Four spinless fermions in a triple well, in one dimension

Four spinless fermions (ħ = m = 1) move in the continuum on the whole line, in the potential v(x) = −6 exp(−(x + 3)²) − 5.5 exp(−x²) − 5 exp(−(x − 3)²). They have the Rydberg-dressed repulsion w(r) = 1/[1 + (r/2)⁶]. E is the lowest level, and E′ the second level.

Bounds, including those on v and orbital energies, are rounded outwards (lower ones down, upper ones up). Gaps come from the printed numbers.

Cutting the line at ±19 with Neumann conditions can only lower E, and v ≥ −0.001 outside. With one, two, three or four particles out there, their repulsion dropped and the rest bounded as below, the energy is at least −11.845 − 0.001 = −11.846, −8.377 − 2 × 0.001 = −8.379, −4.466 − 3 × 0.001 = −4.469 or −4 × 0.001 = −0.004. So a lower bound for |x| < 19 holds on the whole line, up to −11.846.

Inside the cuts, orbitals 1 to 8 have energies of at least −4.466, −4.048, −3.617, −1.950, −1.619, −1.218, −0.310, −0.001. Dropping w gives E ≥ −4.466 − 4.048 − 3.617 − 1.950 = −14.081.

A preliminary trial state gives E ≤ −12.61. Bazley's inequality w ≥ P[P(w + c)⁻¹P]⁻¹P − c holds for any projection P and shift c > 0. If P keeps the orbital products with energy under the cutoff −12.61 + 6c, all others stay at or above −12.61, and a finite matrix gives the bound. Projected singly, the pairs in the orbitals (1,2,3,4), even or odd under exchange, would trade means for harmonic means:
pair | number | ⟨w⟩ | 1/⟨1/(w + 0.05)⟩ − 0.05
(1,2) odd | 1 | 0.149 − 0.002 ≈ 0.147 | 0.075
(1,3) odd | 1 | 0.0025 − 6×10⁻⁶ ≈ 0.0025 | 0.0019
(1,4) odd | 1 | 0.765 − 0.025 ≈ 0.740 | 0.294
(2,3) odd | 1 | 0.154 − 0.003 ≈ 0.151 | 0.075
(2,4) odd | 1 | 0.438 − 0.012 ≈ 0.426 | 0.117
(3,4) odd | 1 | 0.065 − 0.001 ≈ 0.064 | 0.011
First order is about −14.081 + 0.147 + 0.0025 + 0.740 + 0.151 + 0.426 + 0.064 ≈ −12.551. The cutoff −12.31 keeps four states and gives −12.873. The best trial state's main configurations in the first eight orbitals have these uncertified weights.
orbitals | energy | in that matrix's lowest state | in the best trial state (hard-wall orbitals)
(1,2,3,4) | −4.466 − 4.048 − 3.617 − 1.950 = −14.081 | 0.9450 | 0.9287
(1,2,3,5) | −4.466 − 4.048 − 3.617 − 1.619 = −13.750 | 0.0494 | 0.0480
(1,2,3,7) | −4.466 − 4.048 − 3.617 − 0.310 = −12.441 | 0.0017 | 0.0075
(1,2,3,6) | −4.466 − 4.048 − 3.617 − 1.218 = −13.349 | 0.0039 | 0.0065
(1,2,4,5) | −4.466 − 4.048 − 1.950 − 1.619 = −12.083 | left out | 0.0015
(1,2,4,6) | −4.466 − 4.048 − 1.950 − 1.218 = −11.682 | left out | 0.0014
(1,2,3,8) | −4.466 − 4.048 − 3.617 − 0.001 = −12.132 | left out | 0.0011
all others | – | under 0.0005 | 0.0053

Rayleigh–Ritz with walls at ±19 gives upper bounds, and gaps are relative to w's effect, 1.47.
c | cutoff | Neumann states | lower | upper | gap | time
0.05 | −12.31 | 4 | −12.88 | −12.58 | 20% | 90 ms
0.1 | −12.01 | 10 | −12.82 | −12.59 | 16% | 0.11 s
0.3 | −10.81 | 29 | −12.667 | −12.608 | 4.0% | 0.16 s
0.5 | −9.61 | 88 | −12.637 | −12.611 | 1.8% | 0.24 s
0.7 | −8.41 | 219 | −12.6204 | −12.6131 | 0.50% | 0.42 s
1 | −6.61 | 835 | −12.6173 | −12.6135 | 0.26% | 1.3 s
So −12.6173 ≤ E ≤ −12.6135. The trial state has ⟨Σw⟩ ≈ 1.41 and largest natural occupations 1.000, 1.000, 1.000, 0.999, with 1.88, 1.11 and 1.01 particles nearest to x = −3, 0 and 3.

The same method encloses the other states.
state | bound without w (inside the cuts) | main orbitals and weight | lower | upper | minus E
second level | −13.750 | (1,2,3,5), 89% | −12.2301 | −12.2258 | [0.3834, 0.3915]
third level | −13.349 | (1,2,3,6), 89% | −11.9330 | −11.9289 | [0.6805, 0.6884]

Other repulsions give:
w | E | E′ − E
0.1/[1 + (r/2)⁶] | [−13.92723, −13.92715] | [0.33412, 0.33429]
0.25/[1 + (r/2)⁶] | [−13.70182, −13.70142] | [0.34044, 0.34129]
0.5/[1 + (r/2)⁶] | [−13.3329, −13.3315] | [0.3534, 0.3563]
1.5/[1 + (r/2)⁶] | [−11.934, −11.921] | [0.206, 0.256]